A sum of squares for two coupled anharmonic coordinates

(a) A particle in two dimensions has H = −∇² + V with V = 2x²y² + xy²/4 + x² + y²/4 (ħ²/2m = 1). E₀ is its lowest energy. Enclose E₀ between a sum of squares and a Gaussian.
(b) As in (a), with V = 2x²y² + xy²/2 + x² + y²/4.
(c) As in (a), with V = 2x²y² + xy² + x² + y²/4.

Bounds are rounded outwards (lower ones down, upper ones up). Gaps and percentages come from the rounded numbers as printed.

(a) For any real vector field W, H = ΣAᵢ†Aᵢ + U with Aᵢ = ∂ᵢ + Wᵢ and U = V + div W − |W|². So E₀ ≥ min U.

W = (9x/20, 9y/20) has div W = 9/10 and |W|² = 81x²/400 + 81y²/400, so
  U = 2x²y² + xy²/4 + 319x²/400 + 19y²/400 + 9/10
    = 2(xy + y/16)² + 319x²/400 + 127y²/3200 + 9/10
and E₀ ≥ 9/10 = 0.9.

W = (x, 9y/20) has div W = 29/20 and |W|² = x² + 81y²/400, so
  U = 2x²y² + xy²/4 + 19y²/400 + 29/20
    = 2(xy + y/16)² + 127y²/3200 + 29/20
and E₀ ≥ 29/20 = 1.45.

Upper bound. Let ψ² be Gaussian with variances (α, β) and mean (x₀, 0), so that its kinetic energy is 1/(4α) + 1/(4β). Here ⟨V⟩ = 2x₀²β + 2αβ + x₀β/4 + x₀² + α + β/4. With α = 1/3, β = 2/3 and x₀ = 0, E₀ ≤ (3/4 + 3/8) + (4/9 + 1/3 + 1/6) = 149/72 < 2.07.

So 1.45 ≤ E₀ ≤ 2.07, a gap of 31% of the zero-point energy. Numerically (uncertified) E₀ ≈ 1.993. On the same scale the lower bounds 0.90 and 1.45 miss it by 55% and 27%, and the upper by 3.9%.

(b) W = (5x/12, 5y/12) has div W = 5/6 and |W|² = 25x²/144 + 25y²/144, so
  U = 2x²y² + xy²/2 + 119x²/144 + 11y²/144 + 5/6
    = 2(xy + y/8)² + 119x²/144 + 13y²/288 + 5/6
and E₀ ≥ 5/6 > 0.83.

W = (x, 5y/12) has div W = 17/12 and |W|² = x² + 25y²/144, so
  U = 2x²y² + xy²/2 + 11y²/144 + 17/12
    = 2(xy + y/8)² + 13y²/288 + 17/12
and E₀ ≥ 17/12 > 1.41.

Upper bound. Here ⟨V⟩ = 2x₀²β + 2αβ + x₀β/2 + x₀² + α + β/4. With α = 1/3, β = 2/3 and x₀ = 0, E₀ ≤ (3/4 + 3/8) + (4/9 + 1/3 + 1/6) = 149/72 < 2.07.

So 1.41 ≤ E₀ ≤ 2.07, a gap of 33% of the zero-point energy. Numerically (uncertified) E₀ ≈ 1.985. On the same scale the lower bounds 0.83 and 1.41 miss it by 58% and 29%, and the upper by 4.3%.

(c) W = (x/3, y/3) has div W = 2/3 and |W|² = x²/9 + y²/9, so
  U = 2x²y² + xy² + 8x²/9 + 5y²/36 + 2/3
    = 2(xy + y/4)² + 8x²/9 + y²/72 + 2/3
and E₀ ≥ 2/3 > 0.66.

W = (x, y/3) has div W = 4/3 and |W|² = x² + y²/9, so
  U = 2x²y² + xy² + 5y²/36 + 4/3
    = 2(xy + y/4)² + y²/72 + 4/3
and E₀ ≥ 4/3 > 1.33.

Upper bound. Here ⟨V⟩ = 2x₀²β + 2αβ + x₀β + x₀² + α + β/4. With α = 2/5, β = 3/5 and x₀ = −1/5, E₀ ≤ (5/8 + 5/12) + (66/125 − 3/25 + 11/25 + 3/20) = 6119/3000 < 2.04.

So 1.33 ≤ E₀ ≤ 2.04, a gap of 36% of the zero-point energy. Numerically (uncertified) E₀ ≈ 1.951. On the same scale the lower bounds 0.66 and 1.33 miss it by 66% and 32%, and the upper by 4.6%.